The mixture A₄B₃C in a three-dimensional trap, with Gaussian forces

Four bosons A of mass 1, three bosons B of mass 3 and one particle C of mass 6 move in ℝ³, each with p²/2m + ½mx² (ħ = ω = 1). A pair at distance r has V = 0.5 exp(−r²/4) for AA, V = −1.5 exp(−r²/4) for AB, V = −2 exp(−r²/4) for AC, V = 0.5 exp(−r²/4) for BB and V = 2 exp(−r²/4) for BC. E is the ground-state energy.

Bounds, including those on the pairs' levels, are rounded outwards (lower ones down, upper ones up). The gap and percentages come from the printed numbers.

The total mass is 4 + 9 + 6 = 19. Post's identity makes H − 3/2 a sum of pair terms ½wp² + ½kr² + V, with k = mm′/19 and w = (m + m′)²/(19mm′). Bazley's projection certifies their levels.
pair | number | k | w | √(wk) | first order | level ≥
AA | 6 | 1/19 | 4/19 | 0.10526 | 0.1579 + 0.2722 | 0.3576
AB | 12 | 3/19 | 16/57 | 0.2105 | 0.3158 − 0.9743 | −0.7966
AC | 4 | 6/19 | 49/114 | 0.3684 | 0.5526 − 1.3624 | −0.9467
BB | 3 | 9/19 | 4/19 | 0.3158 | 0.4737 + 0.3968 | 0.8616
BC | 3 | 18/19 | 9/38 | 0.47368 | 0.7105 + 1.6761 | 2.3078
So E ≥ 1.5 + 6 × 0.3576 − 12 × 0.7966 − 4 × 0.9467 + 3 × 0.8616 + 3 × 2.3078 = −0.1922.

The internal kinetic energy of A₄ and B₃ can be reshared, since any normalized mix of pᵢ − P/N, pⱼ − P′/N′ and two species' relative momentum is conjugate to r, with P and P′ their total momenta. A share s from N bosons of total mass M gives like pairs w = 4s/M, and n unlike pairs √w = Σ√(s(N − 1)²/Mn) + √((M + M′)²/19MM′n). A gives 0.023 (was 4/19) to AA, 0.639 (was 9/19) to AB and 0.338 (was 6/19) to AC; B gives 0.681 (was 4/19) to AB, 0.243 (was 9/19) to BB and 0.076 (was 6/19) to BC (0.76 s to optimize).
pair | w, rounded down | √(wk) | first order | level ≥
AA | 0.023 × 1 ≥ 0.023000 | 0.03479 | 0.0522 + 0.3975 | 0.2992
AB | [√(0.639 × 3/16) + √(0.681 × 1/27) + √(169/8208)]² ≥ 0.42048 | 0.25767 | 0.3865 − 0.8978 | −0.6535
AC | [√(0.338 × 9/16) + √(25/456)]² ≥ 0.44914 | 0.3766 | 0.5649 − 1.3522 | −0.9249
BB | 0.243 × 4/9 ≥ 0.10800 | 0.2262 | 0.3393 + 0.4222 | 0.7534
BC | [√(0.076 × 4/27) + √(25/342)]² ≥ 0.14173 | 0.3664 | 0.5496 + 1.7414 | 2.2170
Now E ≥ 1.5 + 6 × 0.2992 − 12 × 0.6535 − 4 × 0.9249 + 3 × 0.7534 + 3 × 2.2170 = 0.6648.

From above take exp(−½Σar²), with a = 0.024 for AA, 0.32 for AB, 0.54 for AC, 0.45 for BB and 0.66 for BC. A pair has ⟨r²⟩ = (3/2)R and ⟨exp(−r²/4)⟩ = (1 + R/4)^(−3/2), where R is its resistance in a network of conductances a. Modes within A have stiffness 4 × 0.024 + 3 × 0.32 + 1 × 0.54 = 1.596 and within B have stiffness 4 × 0.32 + 3 × 0.45 + 1 × 0.66 = 3.29. Energies are rounded up.
pair | R | (3/4)a(1/m + 1/m′) | (3/4)kR | ⟨V⟩ | all such pairs
AA | 2/1.596 ≈ 1.253 | 0.0360 | 0.0495 | 0.3323 | 2.5068
AB | (3/4)/1.596 + (2/3)/3.29 + 1/4.873 ≈ 0.87777 | 0.3200 | 0.1040 | −1.1139 | −8.2788
AC | (3/4)/1.596 + 1/3.466 ≈ 0.7584 | 0.4725 | 0.1797 | −1.5414 | −3.5568
BB | 2/3.29 ≈ 0.6079 | 0.2250 | 0.2160 | 0.4044 | 2.5362
BC | (2/3)/3.29 + 1/3.3624 ≈ 0.50004 | 0.2475 | 0.3553 | 1.6761 | 6.8367
With the centre of mass, E ≤ 1.5441.

So 0.6648 ≤ E ≤ 1.5441. The gap 0.8793 is 3.2% of the trial state's Σ|⟨V⟩| = 27.8, and resharing closed 49% of Post's. Gaussians of the unrounded widths overshoot the reshared levels by totals of 0.5782 for AA, 0.0345 for AB, 0.0295 for AC, 0.0007 for BB and 0.0809 for BC, leaving 0.1555 for the trial state's extra kinetic energy and rounding. Attraction wins, as E is below the free 12. Without the trap this state has internal energy −3.933 or less, so some of the atoms bind by themselves.

Changing only AB gives:
V for AB | A's share to AB | Post | reshared | upper
1.5 exp(−r²/4) | 0.13 | 21.189 | 21.907 | 24.374
−0.75 exp(−r²/4) | 0.522 | 6.800 | 7.324 | 8.051
−3 exp(−r²/4) | 0.765 | −15.074 | −13.397 | −12.269